Casimir bounds for Fe₆ as a sulfide-bridged prismane

All 6 sites are Fe²⁺ (s = 2). H = Σ J Sᵢ·Sⱼ over 12 bonds (model values, cm⁻¹):
J = 150 on 1–2, 1–6, 2–3, 3–4, 4–5, 5–6
J = 100 on 1–3, 1–5, 2–4, 2–6, 3–5, 4–6
Bound E₀, the lowest of its 15,625 energies, by splitting H into solvable pieces.

Bounds are rounded outwards (lower ones down, upper ones up). Gaps, the slack and its shares come from the printed numbers.

If H is a sum of pieces, E₀ is at least the sum of their lowest eigenvalues. S(A) sums the spins on the sites A, so S(A)² = Σ s(s+1) + 2Σ Sᵢ·Sⱼ. Two such spins of sizes a and b, coupled to c (written a ⊗ b → c), have S(A)·S(B) = [c(c+1) − a(a+1) − b(b+1)]/2. Images are under the 12 symmetries generated by (2 6)(3 5) and (1 2)(3 6)(4 5).

Minimizing each bond, E₀ ≥ −6×150×2×(2 + 1) − 6×100×2×(2 + 1) = −9000. That would need S₁·S(2,3,5,6) = −4×6 = −24, below its minimum −18.

A star is a site with some of its neighbours. A linear program shares the couplings among stars:
  50 S₁·S(2,3,5,6) ≥ −50×2×(8 + 1) = −900 [6 images]
  25 S₁·S(2,6) ≥ −25×2×(4 + 1) = −250; likewise S₂·S(1,3), S₃·S(2,4), S₄·S(3,5), S₅·S(4,6) and S₆·S(1,5)
Pairs in several pieces get their full J: 2×50 + 2×25 = 150 on 1–2; 2×50 = 100 on 1–3 (and pairs equivalent by symmetry). So E₀ ≥ −6×900 − 6×250 = −6900. No weights do better: ⟨Sᵢ·Sⱼ⟩ = −5 on 1–2, 1–6, 2–3, 3–4, 4–5, 5–6; −4 on 1–3, 1–5, 2–4, 2–6, 3–5, 4–6 obeys all such inequalities at this energy. But it makes S(1,2,3)² = 18 + 2×(−2×5 − 4) = −10, below its minimum 0.

Adding triangles:
  37.5 S(1,2,3)² ≥ 0; likewise S(1,2,6)², S(1,5,6)², S(2,3,4)², S(3,4,5)² and S(4,5,6)²
  12.5 S(1,3,5)² ≥ 0; likewise S(2,4,6)²
Pairs in several pieces get their full J: 2×75 = 150 on 1–2; 75 + 25 = 100 on 1–3 (and pairs equivalent by symmetry). Subtract the squares' s(s+1) terms, 750×6 = 4500. So E₀ ≥ −4500. Bicliques such as S(1,4)·S(2,3,5,6) gain nothing.

S(A)², S(B)² and S(A)·S(B) commute, so mixed pieces are solvable too, bonded or not:
  14 S₁·S(2,3,5,6) + 3 S(2,3,5,6)² is least at 2 ⊗ 4 → 2: 14×(−10) + 3×20 = −80 [6 images]
  30 S(1,2)·S(3,6) + 25 S(1,2)² − 6 S(3,6)² is least at 3 ⊗ 4 → 1: 30×(−15) + 25×12 − 6×20 = −270 [6 images]
Pairs in several pieces get their full J: 50 + 2×30 + 2×14 + 2×6 = 150 on 1–2; 2×30 + 2×14 + 2×6 = 100 on 1–3; 4×6 − 2×12 = 0 on 1–4 (and pairs equivalent by symmetry). Subtract the squares' s(s+1) terms, 300×6 = 1800. So E₀ ≥ −6×80 − 6×270 − 1800 = −3900.

Any state's mean energy bounds E₀ from above. A collinear state with 2, 5 down frustrates 1–3, 1–6, 3–4, 4–6 and gives −4×600 − 4×400 + 2×400 + 2×600 = −2000. In a coupled state Sᵢ acts as gᵢS(A) (projection theorem), with g = 1 at first. Joining A to B adds the energy K times the product S(A)·S(B), where K = Σ J gᵢgⱼ over the bonds between them:
  Align S(1,4) to 4: g = 1/2.
  Align S(2,5) to 4: g = 1/2.
  Align S(3,6) to 4: g = 1/2.
  S(1,4) with S(3,6), 4 ⊗ 4 → 4: product (20 − 20 − 20)/2 = −10, K = 2×100×(1/2)×(1/2) + 2×150×(1/2)×(1/2) = 125, energy −1250; g scales by 1/2 and 1/2.
  S(1,3,4,6) with S(2,5), 4 ⊗ 4 → 0: product (0 − 20 − 20)/2 = −20, K = 4×150×(1/4)×(1/2) + 4×100×(1/4)×(1/2) = 125, energy −2500.
So E₀ ≤ −1250 − 2500 = −3750, with S = 0.

method | certified E₀ | relative gap to −3769.4
12 bonds | ≥ −9000.0 | 139%
+ 66 stars | ≥ −6900.0 | 83%
+ 8 triangles | ≥ −4500.0 | 19%
+ 30 bicliques | ≥ −4500.0 | 19%
12 pieces as above | ≥ −3900.0 | 3.5%
SDP, ⟨O†O⟩ ≥ 0 for O linear in the spins (3 moments, <0.1 s) | ≥ −4500.1 | 19%
SDP, O quadratic (20 moments, <0.1 s) | ≥ −3782.9 | 0.36%
collinear | ≤ −2000.0 | 47%
coupled | ≤ −3750.0 | 0.51%
diagonalization (blocks ≤ 295, 0.1 s) | −3769.5 to −3769.4 | 0

Uncertified ⟨Sᵢ·Sⱼ⟩, averaged over images, in the ground state (coupled state in brackets): −2.62 (−2.50) on 1–2, −2.35 (−2.50) on 1–3. The last split's slack, −3769.4 + 3900 = 130.6, divides among its pieces by how far their means in that state (from unrounded correlations) exceed their minima:
piece | mean | minimum | share with images
30 S(1,2)·S(3,6) + 25 S(1,2)² − 6 S(3,6)² | −248.7 | −270 | 98%
14 S₁·S(2,3,5,6) + 3 S(2,3,5,6)² | −79.52 | −80 | 2%

Diagonalization finds S = 0 for the ground state. It puts other total spins, led by 1, above −3644.8, so at least 124.6 cm⁻¹ higher.